Moment hierarchy for the spin-1 Heisenberg model on a modulated diamond lattice, J = (−1, 0.3)

Spins 1 sit on an infinite diamond lattice with a periodic pattern of couplings. Its 3D cell has six sites (A1 to A4, B1, B2), and A2(0,−1,0) is A2 shifted by (0,−1,0) cells. Each cell's twelve bonds form two symmetry classes:
class 1, J₁ = −1: A1–A2, A1–A2(0,−1,0), A3–A4, A3–A4(1,0,0) (making chains)
class 2, J₂ = 0.3: A1–B1, A1–B1(−1,0,0), A2–B2(0,0,−1), A2–B2(−1,0,−1), A3–B1, A3–B1(0,1,0), A4–B2, A4–B2(0,1,0) (making sheets)
H = Σ J Sᵢ·Sⱼ counts each bond once, with ħ = 1. Bound the ground-state energy per site, e.

Bounds and proved ranges are rounded outwards (lower ends down, upper ends up). Gaps and percentages come from the printed numbers.

Let c₁, c₂ be the means of ⟨S·S⟩ over each class. Then e = −(2/3)c₁ + 0.4 c₂. Squares give a first bound. Their four-spin terms cancel by S×S = iS, and an unbonded pair is given its extreme S·S.
Let S be B1's spin, and L₂ the sum over A1, A1(1,0,0), A3, A3(0,−1,0). For U = −5S − L₂ + iS×L₂ and V = 5 + S·L₂,
  0 ≤ U†·U + V² = 75 + 27S·L₂ + 3L₂².
On average S·L₂ = 4c₂ and L₂² ≤ 20, so 108c₂ ≥ −135.
Multiplying by 0.003704 gives e ≥ −0.50004 + R, with the remainder R = −0.66667 c₁ − 0.00004 c₂ (rounded away from zero). Since c₁ ≤ 1 and c₂ ≤ 1, R ≥ −0.66671. So e ≥ −1.1668.

Any state bounds e from above. These repeat a unit along the given cell vectors, perhaps with commuting or disjoint gates on top, so that interval arithmetic can evaluate them on the infinite lattice.
optimized unit | repeated by | e ≤
six unentangled spins | (1,0,0) (0,1,0) (0,0,1) | −1.0666
six spins with 12 commuting gates exp(−iθSᶻSᶻ), one a bond, in local axes | (1,0,0) (0,1,0) (0,0,1) | −1.1001
one 10-site and one 8-site cluster | (2,1,0) (1,−1,0) (0,1,1) | −1.0765
two 9-site clusters joined by six 3-site gates | (2,−1,0) (1,1,0) (1,0,1) | −1.0921

The matrix ⟨P†Q⟩ over any list of operators is positive semidefinite in every state. A ground state averaged over symmetries keeps its energy, so entries can be equated under translations and 16 point operations, and many vanish or coincide by spin symmetries and time reversal. Optimizing over the remaining entries, or moments, is a semidefinite program, whose dual certificate is verified in interval arithmetic. Lists are centred on A1 and B1, with 1 included, and reach is the sum of an operator's sites' distances from the centre, in bonds. For example, with A1, A2, B1 as sites 0 to 2, the matrix's real part, summed over components, includes
P \ Q | S₀ | S₁ | S₂ | iS₀×S₁ | iS₀×S₂
S₀ | 2 | c₁ | c₂ | −c₁ | −c₂
S₁ | c₁ | 2 | ⟨S₁·S₂⟩ | c₁ | 0
S₂ | c₂ | ⟨S₁·S₂⟩ | 2 | 0 | c₂
iS₀×S₁ | −c₁ | c₁ | 0 | 4 − c₁ − ⟨(S₀·S₁)²⟩ | 2⟨S₁·S₂⟩ − Re⟨(S₀·S₁)(S₀·S₂)⟩
iS₀×S₂ | −c₂ | 0 | c₂ | 2⟨S₁·S₂⟩ − Re⟨(S₀·S₁)(S₀·S₂)⟩ | 4 − c₂ − ⟨(S₀·S₂)²⟩

rung | operators added (how many at each centre) | moments | e ≥ | relative gap to −1.1001 | uncertified c₁, c₂ | seconds
1 | Sᵢ to reach 1 (5+5) | 7 | −2.1334 | 94% | 2.00, −2.00 | <0.1
2 | Sᵢ to reach 4 (83+83) | 153 | −2.1334 | 94% | 2.00, −2.00 | 0.2
3 | Sᵢ·Sⱼ on bonds to reach 3 (16+16) | 194 | −2.1334 | 94% | 2.00, −2.00 | 0.2
4 | Sᵢ×Sⱼ on bonds to reach 5 (52+52) | 458 | −1.1399 | 3.6% | 0.98, −1.21 | 0.8
5 | rank-2 SᵢSⱼ on bonds to reach 3 (16+16) | 458 | −1.1399 | 3.6% | 0.98, −1.21 | 0.7
6 | products of spins two steps apart to reach 2 (54+54) | 980 | −1.1177 | 1.6% | 0.98, −1.17 | 2
7 | three-spin products to reach 2 (24+24) | 1375 | −1.1155 | 1.4% | 0.98, −1.16 | 3
8 | Sᵢ to reach 5 (147+147); Sᵢ·Sⱼ on bonds to reach 7 (112+112); Sᵢ×Sⱼ on bonds to reach 7 (112+112); rank-2 SᵢSⱼ on bonds to reach 7 (112+112); three-spin products to reach 3 (72+72) | 4085 | −1.1134 | 1.2% | 0.98, −1.15 | 42
Rank 2 is the symmetric traceless part of the tensor product, and pairs two steps apart get all three products. Three-spin products live on connected triples, as Sᵢ(Sⱼ·Sₖ) and Sᵢ·(Sⱼ×Sₖ). The levels of a bond require −c₁ ≥ −1, but rungs 1, 2 and 3 have −2.00, −2.00 and −2.00. Rung 4 has −0.98.

Starting from rung 7's −1.1155, each group of operators is either dropped or extended by one shell, and the extensions' gains were used to choose rung 8:
operators | e ≥ if dropped | next reach (how many) | moments | e ≥ if extended
Sᵢ | −1.1350 | 5 (147+147) | 1947 | −1.1151
Sᵢ·Sⱼ on bonds | −1.1198 | 5 (52+52) | 1605 | −1.1154
Sᵢ×Sⱼ on bonds | −1.1401 | 7 (112+112) | 2181 | −1.1148
rank-2 SᵢSⱼ on bonds | −1.1155 | 5 (52+52) | 1605 | −1.1155
products of spins two steps apart | −1.1231 | not run | – | –
three-spin products | −1.1177 | 3 (72+72) | 1954 | −1.1142
Dropping Sᵢ×Sⱼ on bonds costs most, 0.0246 or 160% of that rung's gap. Of the extensions that were run, that of three-spin products gains most, 0.0013 or 8.4% of that rung's gap.

Rung 8 raises the −1.1668 worked out above to −1.1134, with a separate certificate that isn't printed. So −1.1134 ≤ e ≤ −1.1001, which is 0.0335 to 0.0468 below the unentangled state's −1.0666. Quantum Monte Carlo on 1536 sites at temperature 1/20 gives an uncertified −1.1094 ± 0.0003, 30% of the way from the lower bound to the upper. Minimizing and maximizing a mean under rung 7 and e ≤ −1.1001 bounds it too.
symmetry-averaged mean | rung 8, uncertified | best trial state | proved range
c₁ | 0.977 | 0.973 | ≥ 0.928
c₂ | −1.155 | −1.129 | −1.203 to −1.086
S·S on A1–A3 (2 steps) | 0.977 | not run | ≥ 0.805
S·S on A1–A1(1,0,0) (2 steps) | 0.977 | not run | ≥ 0.790 (valid, but the solve stopped short)
S·S on A1–A4 (3 steps) | 0.971 | not run | ≥ 0.759
S·S on A1–A2(1,0,0) (3 steps) | 0.969 | not run | ≥ 0.769
S·S on A1–B2 (4 steps) | −0.944 | not run | not run

At other values of the spin S, rung 7 and a state with commuting gates, its repeating unit and angles chosen afresh for each row, give these bounds, beside the rung's uncertified means, all divided by S²:
S | e/S² ≥ | e/S² ≤ | relative gap | c₁ | c₂ | S·S on A1–A3
1/2 | −1.1746 | −1.1380 | 3.2% | 0.95 | −1.35 | 0.95
3/2 | −1.0978 | −1.0885 | 0.85% | 0.99 | −1.10 | 0.99
2 | −1.0895 | −1.0829 | 0.61% | 0.99 | −1.07 | 0.99
5/2 | −1.0846 | −1.0795 | 0.47% | 0.99 | −1.06 | 0.99
3 | −1.0815 | −1.0773 | 0.39% | 0.99 | −1.05 | 0.99